Free energy of the Ising model with couplings of both signs on the quartz net with two types of bond

The infinite quartz net has sites A, B and C in each cell (x,y,z). With a bare letter meaning cell 0, the bonds of type 1 are the translates of A–B, A–B(−1,0,0), A–C(−1,0,−1), A–C(0,−1,−1) and B–C; those of type 2 are the translates of B–C(0,−1,0). Each site has a spin + or −, and δᵢⱼ is 1 for equal spins and 0 otherwise. The Boltzmann weight has a factor (2/3)^δᵢⱼ for each bond of type 1 and 10^δᵢⱼ for each bond of type 2. Up to a shift of the energy's zero, that is H = −ΣJσᵢσⱼ with βJ₁ = −0.203 and βJ₂ = 1.151. Z sums these weights on a box of N sites with free boundaries. Bound p = lim (ln Z)/N, which is −βf per site.

Bounds are rounded outwards (lower ones down, upper ones up), and the gaps between them come from the printed numbers.

Label sublattices by y mod 2, and give the states +, − independent probabilities (2/3, 1/3) on A₀; (1/3, 2/3) on A₁; (1/12, 11/12) on B₀; (11/12, 1/12) on B₁; (9/10, 1/10) on C₀; (1/10, 9/10) on C₁. By Gibbs–Bogoliubov, p is at least any state's entropy plus its mean log weight, here 0.4161 + (17/27) ln(2/3) + (5/18) ln 10, so p ≥ 0.8004.

Order the sites by z, then y, then x, then letter, and write the weight as a product of one factor W per site, which depends on that site and on a few earlier ones, its shield. Summing over the last site turns its W into a number R(shield), and so on backwards, so each site multiplies Z by between min R and max R. Moving a positive factor from some sites in one W to their translates in another leaves p unchanged, and can make R more even. Each site is numbered 0, and its shield 1, 2, … is the first k of its list, but always includes those before the semicolon, with which it interacts.
A: B(−1,0,0), C(−1,0,−1), C(0,−1,−1); C(0,−1,0), C(0,0,−1), C(1,−1,−1), C(1,−1,0), C(1,0,−1), C(0,1,−1), C(−1,1,−1), C(−1,0,0), C(2,−1,−1)
B: A, C(0,−1,0); C(0,0,−1), C(1,−1,−1), C(1,−1,0), C(1,0,−1), C(0,1,−1), C(−1,1,−1), C(−1,0,0), C(2,−1,−1), C(2,−1,0), C(1,1,−1)
C: B; C(1,−1,0), C(0,1,−1), C(−1,1,−1), C(0,0,−1), C(1,0,−1), C(−1,0,0), C(2,−1,0), C(0,−1,0), C(−1,2,−1), C(1,1,−1), C(0,2,−1)
Shield states are listed up to reversing all spins.

With nothing moved, only the sites that interact with site 0 matter.
A: W = (2/3)^(δ₀₁ + δ₀₂ + δ₀₃), so R(+++) = 8/27 + 1 = 35/27, R(++−) = R(+−+) = R(+−−) = 4/9 + 2/3 = 10/9.
B: W = (2/3)^δ₀₁ · 10^δ₀₂, so R(++) = 20/3 + 1 = 23/3, R(+−) = 2/3 + 10 = 32/3.
C: W = (2/3)^δ₀₁, and R = 2/3 + 1 = 5/3 always.
Hence 10/9 × 23/3 × 5/3 ≤ e^(3p) ≤ 35/27 × 32/3 × 5/3, and 0.884 ≤ p ≤ 1.046.

At k = 3, move factors from 1,2 of A to 0,3 of B; 2,3 of A to 0,2 of C and 2,3 of B to 0,3 of C.
A: W = (2/3)^(δ₀₁ + δ₀₂ + δ₀₃) · (10/11)^(δ₁₂ + δ₂₃), so R(+++) = 0.245 + 0.826 = 1.071, R(++−) = R(+−−) = 0.404 + 0.606 = 1.010, R(+−+) = 0.444 + 0.667 = 1.111.
B: W = (2/3)^δ₀₁ · 10^δ₀₂ · (11/10)^δ₀₃ · (13/14)^δ₂₃, so R(+++) = 143/21 + 13/14 = 325/42, R(++−) = 20/3 + 11/10 = 233/30, R(+−+) = 11/15 + 10 = 161/15, R(+−−) = 13/21 + 143/14 = 65/6.
C: W = (2/3)^δ₀₁ · (11/10)^δ₀₂ · (14/13)^δ₀₃, so R(+++) = 154/195 + 1 = 349/195, R(++−) = 11/15 + 14/13 = 353/195, R(+−+) = 28/39 + 11/10 = 709/390, R(+−−) = 2/3 + 77/65 = 361/195.
Hence, rounding outwards, 1.010 × 325/42 × 349/195 ≤ e^(3p) ≤ 1.112 × 65/6 × 361/195, and 0.879 ≤ p ≤ 1.035.

At k = 4, move factors from 1,2 of A to 0,3 of B; 2,3 of A to 0,2 of C; 2,4 of A to 4,0 of C; 1,2 of B to 0,4 of A; 2,3 of B to 0,3 of C and 1,4 of A to 1,2 of C.
A: W = (2/3)^(δ₀₁ + δ₀₂ + δ₀₃) · (18/19)^δ₁₂ · (14/15)^δ₂₃ · (11/12)^δ₂₄ · (13/18)^δ₀₄ · (49/50)^δ₁₄, so R(++++) = 0.9643, R(+++−) = 0.9006, R(++−+) = 0.273177 + 0.567368 ≈ 0.8405, R(++−−) = 0.8772, R(+−++) = 0.3146 + 0.6533 = 0.9679, R(+−+−) = 0.8488, R(+−−+) = 0.8469, R(+−−−) = 0.8450.
B: W = (2/3)^δ₀₁ · 10^δ₀₂ · (19/18)^δ₀₃ · (18/13)^δ₁₂ · (22/23)^δ₂₃, so R(++++) = R(+++−) = 8360/897 + 396/299 = 9548/897, R(++−+) = R(++−−) = 120/13 + 19/13 = 139/13, R(+−++) = R(+−+−) = 19/27 + 10 = 289/27, R(+−−+) = R(+−−−) = 44/69 + 2090/207 = 2222/207.
C: W = (2/3)^δ₀₁ · (15/14)^δ₀₂ · (12/11)^δ₀₄ · (23/22)^δ₀₃ · (50/49)^δ₁₂, so R(++++) = 1.852, R(+++−) = 1.875, R(++−+) = 1.862, R(++−−) = 0.729 + 1.164 = 1.893, R(+−++) = 0.7603 + 1.0714 ≈ 1.832, R(+−+−) = 1.866, R(+−−+) = 1.847, R(+−−−) = 1.889.
Hence, rounding outwards, 0.8405 × 9548/897 × 1.831 ≤ e^(3p) ≤ 0.9680 × 2222/207 × 1.893, and 0.932 ≤ p ≤ 0.994.

Next, arbitrary moved factors are optimized for each side separately, the lower one by a local search. The upper bound is then the Markov entropy decomposition, which replaces the entropy per site by that of a site given its shield. Gaps are relative to Δ = p − 0.7390, the gain over uniformly random states, which is 0.218 at the midpoint of the best bounds.
k | shield states | p ≥ | p ≤ | gap/Δ | time
1 | 7 | 0.884 | 1.046 | 74% | 0.04 s
2 | 8 | 0.884 | 1.027 | 66% | 0.04 s
3 | 12 | 0.884 | 1.026 | 65% | 0.05 s
4 | 24 | 0.939 | 0.983 | 20% | 0.06 s
6 | 96 | 0.950 | 0.968 | 8.3% | 0.07 s
8 | 384 | 0.9538 | 0.9604 | 3.0% | 0.1 s
10 | 1,536 | 0.9551 | 0.9596 | 2.1% | 0.6 s
12 | 6,144 | 0.9562 | 0.9584 | 1.0% | 11 s

Adding C(0,−1,0) for A, C(1,−1,−1) for B and C(−1,1,−1) for C at k = 4 divides the gap by 3.2. The Bethe approximation, 0.9575, is not excluded by the bounds. At k = 8, the upper bound is 1.046 with nothing moved, no better with one-site factors, 0.9611 with pairs, no better with triples and 0.9604 with four-site factors, as with all factors.

The local distribution that attains the k = 12 upper bound has, uncertified, ⟨δᵢⱼ⟩ = 0.396 on type 1 and ⟨δᵢⱼ⟩ = 0.910 on type 2, against 0.378 and 0.833 in the product state. With the weight 10^(δᵢⱼ) changed to w^(δᵢⱼ), w = 8 gives p ≤ 0.8915 and w = 25/2 gives p ≤ 1.0267. As p is convex in ln w, with slope (1/3)⟨δᵢⱼ⟩ on type 2, chords to p ≥ 0.9562 prove 0.869 ≤ ⟨δᵢⱼ⟩ ≤ 0.948, averaged over bonds of type 2.